Levels of a harmonic trap with a Gaussian dimple, bounded by its classical partition function

In the continuum in three dimensions, H = −½∇² + V(r) (ħ = 1, unit mass), with V(r) = r²/2 − 5e^(−8r²). Bound the lowest level E for ℓ = 0, 1, 2, 3, 5, 7 and 9, from integrals of the Boltzmann factor e^(−tV). Errors, in brackets, are relative to the kinetic energy.

Bounds are rounded outwards (lower ones down, upper ones up). Errors come from the printed numbers, unless stated otherwise; those marked "under" are worst cases, rounded up.

Dividing out r^ℓ makes each of these levels a ground state in D = 3 + 2ℓ dimensions. There the classical partition function is Z = cJ/(0.5t)^(D/2), with J = ∫r^(D−1) e^(−tV) dr and c = 2^(1−D)/Γ(D/2). Golden–Thompson gives e^(−tE) ≤ Z for every t (Symanzik's bound). One can instead bound the kinetic energy by the density's entropy (log-Sobolev), and then use Gibbs' variational principle. That raises the bound to E ≥ (D ln(e/2) − ln Z)/t, which is exact for an oscillator. For comparison, Hardy's inequality gives E ≥ min[V + 0.125(D − 2)²/r²]. From above, ψ = e^(−tV/2) has the energy ⟨V⟩ + 0.125t²⟨V′²⟩, where V′ = r + 80r e^(−8r²). Integrals are enclosed in interval arithmetic, and errors are measured from the middle of a validated node count's interval.

For ℓ = 0, D = 3, c = 1/(2√π) and 1.2471 < E < 1.2472, with a kinetic energy near 0.988.
- Hardy's inequality gives the minimum of V + 0.125/r², at r ≈ 0.27, so E ≥ −1.04 (231%).
- Symanzik, at t = 1.3: J ≈ 1.994 and ln Z ≈ 0.071, so E ≥ −0.06 (132%).
- Log-Sobolev, at t = 1.2: J ≈ 1.7636, so tE is at least about 0.9206 − 0.0681, and E ≥ 0.710 (54%). Numerically, Gibbs' step causes 84% of the unrounded error.
- The trial state, at t = 0.72: ⟨V⟩ ≈ 1.683 and ⟨V′²⟩ ≈ 13.624, so E ≤ 2.57 (134%).

The log-Sobolev bound in the other sectors:
ℓ | c | t | J | ln Z | lower
1 | 1/(12√π) | 1.7 | 1.186 | −2.480 | 2.36 (9.2%)
2 | 1/(120√π) | 1.97 | 1.78253 | −4.72893 | 3.4908 (0.39%)
3 | 1/(1680√π) | 2 | 5.821389 | −6.237375 | 4.49952 (0.0099%)
5 | 1/(665280√π) | 2 | 143.9436501 | −9.010906322 | 6.49999648 (0.000012%)
7 | 1/(518918400√π) | 2 | 7017.2042044 | −11.7835019900 | 8.499999960 (under 3×10⁻⁷%)
9 | 1/(670442572800√π) | 2 | 566639.19502 | −14.5560907908 | 10.499999999 (under 3×10⁻⁷%)

The other two lower bounds, the trial state's upper bound, and the true level with its uncertified kinetic energy:
ℓ | Hardy | Symanzik | trial state | E between | ⟨T⟩
1 | 1.49 (77%) | 1.49 (77%) | 3.12 (50%) | 2.477 and 2.478 | 1.28
2 | 2.49 (58%) | 2.51 (56%) | 3.68 (10%) | 3.49763 and 3.49764 | 1.75
3 | 3.49 (45%) | 3.30 (53%) | 4.520 (0.90%) | 4.499742 and 4.499743 | 2.25
5 | 5.49 (31%) | 4.78 (53%) | 6.500027 (0.00093%) | 6.49999685 and 6.49999686 | 3.25
7 | 7.49 (24%) | 6.25 (53%) | 8.500000039 (1.7×10⁻⁶%) | 8.49999996 and 8.49999997 | 4.25
9 | 9.49 (19%) | 7.72 (53%) | 10.500000000 (under 2×10⁻⁷%) | 10.49999999 and 10.50000001 | 5.25

Hardy beats Symanzik for ℓ = 3, 5, 7 and 9, but never beats log-Sobolev here.